Onsager's lower bound for Er¹¹⁺

The erbium ion Er¹¹⁺ has 57 electrons and a fixed nucleus, with H = Σᵢ(−½∇ᵢ² − 68/rᵢ) + W (continuum, nonrelativistic, atomic units), where W sums 1/rᵢⱼ over 1596 pairs. Bound its lowest energy E by replacing W with a one-electron potential.

Bounds are rounded outwards (lower ones down, upper ones up). Gaps and percentages come from the printed numbers.

The Hartree–Fock determinant [Kr] 4d¹⁰ 4f⁹ 5s² ⁶H° gives E ≤ −12462. Its repulsion, 4295, is a spherical Hartree energy of 4551 less X = 256 for exchange and self-interaction. Dropping W leaves hydrogenic shells with 2, 8, 18 and 29 electrons, so E ≥ −68²(2/2 + 8/8 + 18/18 + 29/32) ≥ −18063.

Smear each electron into a unit cloud ∝ exp(−|x − xᵢ|²/s²). By Newton's theorem two clouds repel by at most 1/rᵢⱼ, and the 57 clouds minus any screening charge σ have positive Coulomb energy, a square that we drop. If σ is a sum of Gaussians with charges q and radii a,

W ≥ Σᵢu(rᵢ) − D,  u(r) = Σq erf(r/√(a² + s²))/r − 1/(√(2π)s),  D = ΣΣqq′/√(π(a² + a′²)).

The electrons are now independent, so E is at least the sum of the 57 lowest levels of −½∇² − 68/r + u, less D. One Gaussian, with q = 45.1, a = 0.21 and s = 0.064, makes u = 45.1 erf(r/√0.048196)/r − 1/(0.064√(2π)) and D = 45.1²/(0.21√(2π)) ≤ 3864.06. Sturm counts bound the levels from below, per electron: 1s² −2087.47, 2s² −366.05, 2p⁶ −362.33, 3s² −88.53, 3p⁶ −83.18, 3d¹⁰ −71.08, 4s² −37.41, 4p⁶ −35.00, 4d¹⁰ −30.11, 5s² −23.31, 4f⁹ −23.16, so E ≥ −9308.94 − 3864.06 ≥ −13173.

Mean radii run from 0.022 to 1.2, so let each electron take, at each r, the allowed s that makes u largest. Each row refits the parameters (the first four rows start from the later ones), and its gap is measured from −12462.

Gaussians in σ | total charge | allowed widths | E ≥ | gap | gap/X | seconds
1 | 45.1 | 0.064 | −13173 | 711 | 2.78 | 0.9
4 | 57.1 | 0.054 | −12945 | 483 | 1.89 | 1
5 | 57 | 0.033, 0.11 | −12788 | 326 | 1.27 | 1
5 | 57 | 0.026, 0.059, 0.15 | −12745 | 283 | 1.11 | 1
1 | 45 | all | −13030 | 568 | 2.22 | 0.6
2 | 54.3 | all | −12739 | 277 | 1.08 | 0.7
3 | 56.2 | all | −12710 | 248 | 0.969 | 2
4 | 56.7 | all | −12708 | 246 | 0.961 | 4
5 | 57 | all | −12708 | 246 | 0.961 | 4

Of the first row's gap, more Gaussians alone remove 32%, free widths alone 20%, and both 65%.

With the single width 0.054, (q, a) = (5.8, 0.067), (16.9, 0.15), (26.4, 0.44), (8, 0.9) gives D ≤ 4227.74 and, per electron, the lower bounds 1s² −2049.69, 2s² −346.63, 2p⁶ −338.43, 3s² −86.49, 3p⁶ −80.64, 3d¹⁰ −67.31, 4s² −27.77, 4p⁶ −25.25, 4d¹⁰ −20.24, 5s² −14.74, 5p⁶ −13.89, 4f³ −13.86, so E ≥ −8716.98 − 4227.74 ≥ −12945.

The last row's (q, a) = (1.7, 0.022), (5.8, 0.062), (15.8, 0.16), (28.8, 0.45), (4.9, 0.89) gives D ≤ 4512.23 (the unrounded sum of self-energies near 52.4, 216, 622, 735, 10.8 and cross terms near 169, 188, 123, 10.6, 603, 415, 35.9, 1075, 96.6, 160). At a few radii, with one term for each Gaussian and the smeared electron's self-energy last, adding the terms as rounded:

r | best s | u(r) | screened charge 68 − ru
0.01 | 0.015 | 69 + 102 + 111 + 72 + 6 − 27 = 333 | 64.7
0.03 | 0.020 | 48 + 94 + 109 + 72 + 6 − 20 = 309 | 58.7
0.1 | 0.041 | 17.0 + 54.7 + 96.1 + 70.8 + 6.2 − 9.7 = 235.1 | 44.5
0.3 | 0.097 | 5.7 + 19.3 + 51.4 + 61.8 + 6.0 − 4.1 = 140.1 | 26.0
1 | 0.34 | 1.70 + 5.80 + 15.80 + 28.45 + 4.23 − 1.17 = 54.81 | 13.2
3 | 1.3 | 0.57 + 1.93 + 5.26 + 9.58 + 1.62 − 0.31 = 18.65 | 12.1

Its lowest levels, beside those of the bare nucleus:

subshell | electrons | −68²/2n² | level ≥ | running sum
1s | 2 | −2312 | −1993.23 | −3986.46
2s | 2 | −578 | −331.41 | −4649.28
2p | 6 | −578 | −318.11 | −6557.94
3s | 2 | −257 | −80.78 | −6719.50
3p | 6 | −257 | −74.49 | −7166.44
3d | 10 | −257 | −62.44 | −7790.84
4s | 2 | −145 | −22.21 | −7835.26
4p | 6 | −145 | −19.60 | −7952.86
4d | 10 | −145 | −14.79 | −8100.76
4f | 11 | −145 | −8.55 | −8194.81

So E ≥ −8194.81 − 4512.23 ≥ −12708, and the gap of 246 is 2.0% of the upper bound's size and 5.7% of the repulsion. Compared with the determinant, the lowest filling has 2 more in 4f, with 2 fewer in 5s. Deleting each Gaussian in turn, without refitting, costs 57, 303, 923, 901 and 13.

Evaluating each step in the determinant splits the gap (uncertified):

source | first row | last row
smearing | 289 | 106
square: clouds about their spherical mean | 194 | 135
square: that mean minus σ | 195 | 1
the rest: orbital relaxation, mesh and rounding | 33 | 4

The hole energy, u minus the potential of σ, stands in for exchange. Per electron:

orbital | ⟨r⟩ | s there | exchange | hole energy | ratio
1s | 0.022 | 0.018 | −23.7 | −35.8 | 1.5
2s | 0.094 | 0.039 | −9.63 | −16.8 | 1.7
2p | 0.080 | 0.035 | −9.55 | −18.6 | 1.9
3s | 0.24 | 0.079 | −4.71 | −8.57 | 1.8
3p | 0.23 | 0.076 | −4.56 | −8.99 | 2.0
3d | 0.20 | 0.068 | −4.38 | −9.43 | 2.2
4s | 0.54 | 0.16 | −2.36 | −4.31 | 1.8
4p | 0.55 | 0.16 | −2.19 | −4.27 | 1.9
4d | 0.57 | 0.17 | −1.89 | −4.08 | 2.2
4f | 0.63 | 0.19 | −1.53 | −3.56 | 2.3
5s | 1.2 | 0.43 | −0.598 | −1.69 | 2.8

Summed over the determinant's electrons, hole energies overshoot exchange by 24, 69, 85, 57 and 2.2 in shells n = 1, 2, 3, 4 and 5. The gap is 31 times the 5s orbital's binding energy, 7.98, far too coarse for ionization energies.